Pairing of 54 active electrons in shells of a spherical metal cluster: quasi-spin bounds

Above twelve frozen levels, the model keeps four levels (3p, 1j, 2g, 3d) at ε = 0, 1.7, 1.8, 3.3 (in model units), with room for Ω = 3, 15, 9, 5 time-reversed pairs. All 54 electrons are paired (seniority 0). With p_j pairs in level j, and S₊ = Σ S_j₊ creating a pair in any state,
H = 3.4 p₂ + 3.6 p₃ + 6.6 p₄ − G S₊S₋, G = 0.5.
Bound the lowest energy E in this sector.

Bounds are rounded outwards (lower ones down, upper ones up), and the terms that go into them to the safe side. Gaps come from the printed numbers, unless stated otherwise.

The levels are quasi-spins 3/2, 15/2, 9/2, 5/2, with S_j₊S_j₋ = p_j(Ω_j − p_j + 1). The Fermi sea p = (3, 15, 9, 0) gives E ≤ 83.4 − 0.5·(3·1 + 15·1 + 9·1) = 69.9. The total quasi-spin is ≤ 16, so its Casimir gives S₊S₋ ≤ 27·6 = 162 and E ≥ 83.4 − 0.5·162 = 2.4. The state φ that attains 162 fills each level to 27/32, and has energy (27/32)·116.4 − 81 ≤ 17.3.

Pair vibrations (RPA). Close the lowest three levels, with 27 pairs and energy 83.4. Let b = S_j₋/√Ω_j above and S_j₊/√Ω_j below. Then b†b is at most the number of excitations and [b, b†] ≤ 1, so Bogoliubov's sum of squares for true bosons, if stable, still bounds H from below. Give the bosons the coupling 0.059, and bound the other 0.441 of G by the Casimir. The modes solve
3/z + 15/(z − 3.4) + 9/(z − 3.6) + 5/(6.6 − z) = 1/0.059.
At z = 5.52 the left side is at most 0.544 + 7.076 + 4.688 + 4.630 < 1/0.059, so this chemical potential is stable, and the roots below that are ≤ 0.13, 3.52 and 5.52. Their shifts from the closed levels give the zero-point energy, so E ≥ 83.4 − (0.13 − 0) − (3.52 − 3.4) − (5.52 − 3.6) − 0.441·162 ≥ 9.7.

Schur complement. The state φ draws 27 of 32 places without replacement, so its energy variance is (27·5/31)·[507.84/32 − (116.4/32)²] ≤ 11.5. Orthogonal to φ the quasi-spin is ≤ 15, so S₊S₋ ≤ 26·5 and H ≥ 83.4 − 0.5·130 = 18.4. With φ's energy rounded down, the lower root of (17.21 − E)(18.4 − E) = 11.5 gives E ≥ 14.36.

Two-level pieces. Write H as a sum of three pieces, each with one step of the spectrum and a share of G, so that E is at least the sum of their minima. With q pairs above level k, a piece is tridiagonal in q, for two quasi-spins that Perron–Frobenius makes maximal.
k | piece | quasi-spins | q | lowest ≥
1 | 3.4 q − 0.17 S₊S₋ | 3/2, 29/2 | 24 to 27 | 55.096
2 | 0.2 q − 0.025 S₊S₋ | 9, 7 | 9 to 14 | −1.742
3 | 3 q − 0.305 S₊S₋ | 27/2, 5/2 | 0 to 5 | −37.371
Piece 1 has diagonal (56.61, 63.07, 70.21, 78.03) and off-diagonal −0.17·(√375, √416, √243). Shifted by −55.096, its pivots are 1.51, 0.816, 0.377, 4.3 > 0.
Piece 2 has diagonal (0, −0.1, −0.1, 0, 0.2, 0.5) and off-diagonal −0.025·(30, √1496, √1728, √1560, √980). Shifted by 1.742, its pivots are 1.74, 1.32, 0.933, 0.585, 0.274, 0.0098 > 0.
Piece 3 has diagonal (−8.235, −14.385, −19.315, −23.025, −25.515, −26.785) and off-diagonal −0.305·(√135, √416, √675, √768, √575). Shifted by 37.371, its pivots are 29.1, 22.6, 16.3, 10.5, 5.05, 0.0024 > 0.
Summing all three, E ≥ 15.98.

Barta. No off-diagonal element of H is positive, so E is at least the least local energy Hψ/ψ of any ψ > 0. With the amplitude Π x_j^p_j on each placement of the 27 pairs, Hψ/ψ = Σ 2ε_j p_j − G[27 + (Σ p_j/x_j)(Σ (Ω_j − p_j) x_j)]. For x = 1, 0.8268, 0.8167, 0.6655, the five lowest of the 52 fillings p and the highest are
(3, 15, 9, 0): 83.4 − 0.5·(27 + 32.1622·3.3275) ≥ 16.390
(3, 10, 9, 5): 99.4 − 0.5·(27 + 33.62793·4.134) ≥ 16.391
(3, 11, 8, 5): 99.2 − 0.5·(27 + 33.613·4.1239) ≥ 16.391
(3, 12, 7, 5): 99 − 0.5·(27 + 33.5981·4.1138) ≥ 16.392
(0, 13, 9, 5): 109.6 − 0.5·(27 + 34.2564·4.6536) ≥ 16.392
(1, 15, 9, 2): 96.6 − 0.5·(27 + 33.1675·3.9965) ≥ 16.823
So E ≥ 16.390.

The projected BCS state (S₁₊ + 0.82 S₂₊ + 0.81 S₃₊ + 0.67 S₄₊)²⁷|0⟩/27! has a squared norm of about 2.01, the t²⁷ coefficient of (1 + t)³ (1 + 0.6724 t)¹⁵ (1 + 0.6561 t)⁹ (1 + 0.4489 t)⁵. It has ⟨p⟩ ≈ 2.68, 12.8, 7.62, 3.94 and, from unrounded values, Σ 2ε_j⟨p_j⟩ ≤ 96.8127 and ⟨S₊S₋⟩ ≥ 160.6332, so E ≤ 96.8127 − 0.5·160.6332 ≤ 16.497. Barta's least and greatest local energies Hψ/ψ for a converged ψ > 0 (52 components, 10 ms) give 16.494 ≤ E ≤ 16.495, with ⟨p⟩ ≈ 2.68, 12.8, 7.63, 3.93. That upper bound is a gain of 53.405 on the sea, of which this projected state misses 0.0037%.

The column G = 0.5 gives the gap from each lower bound above to 16.495, as a share of that gain. The other two use their own gains, and retuned, unrounded bounds.
method | G = 0.125 | G = 0.5 | G = 2 | time
Casimir | 230% | 26% | 5.7% | <1 ms
bosons | 64% | 13% | 2.8% | 60 ms
Schur | 171% | 4.0% | 0.021% | <1 ms
two-level pieces | 14% | 0.96% | 0.055% | 40 ms
Barta | 15% | 0.20% | 0.0087% | 20 ms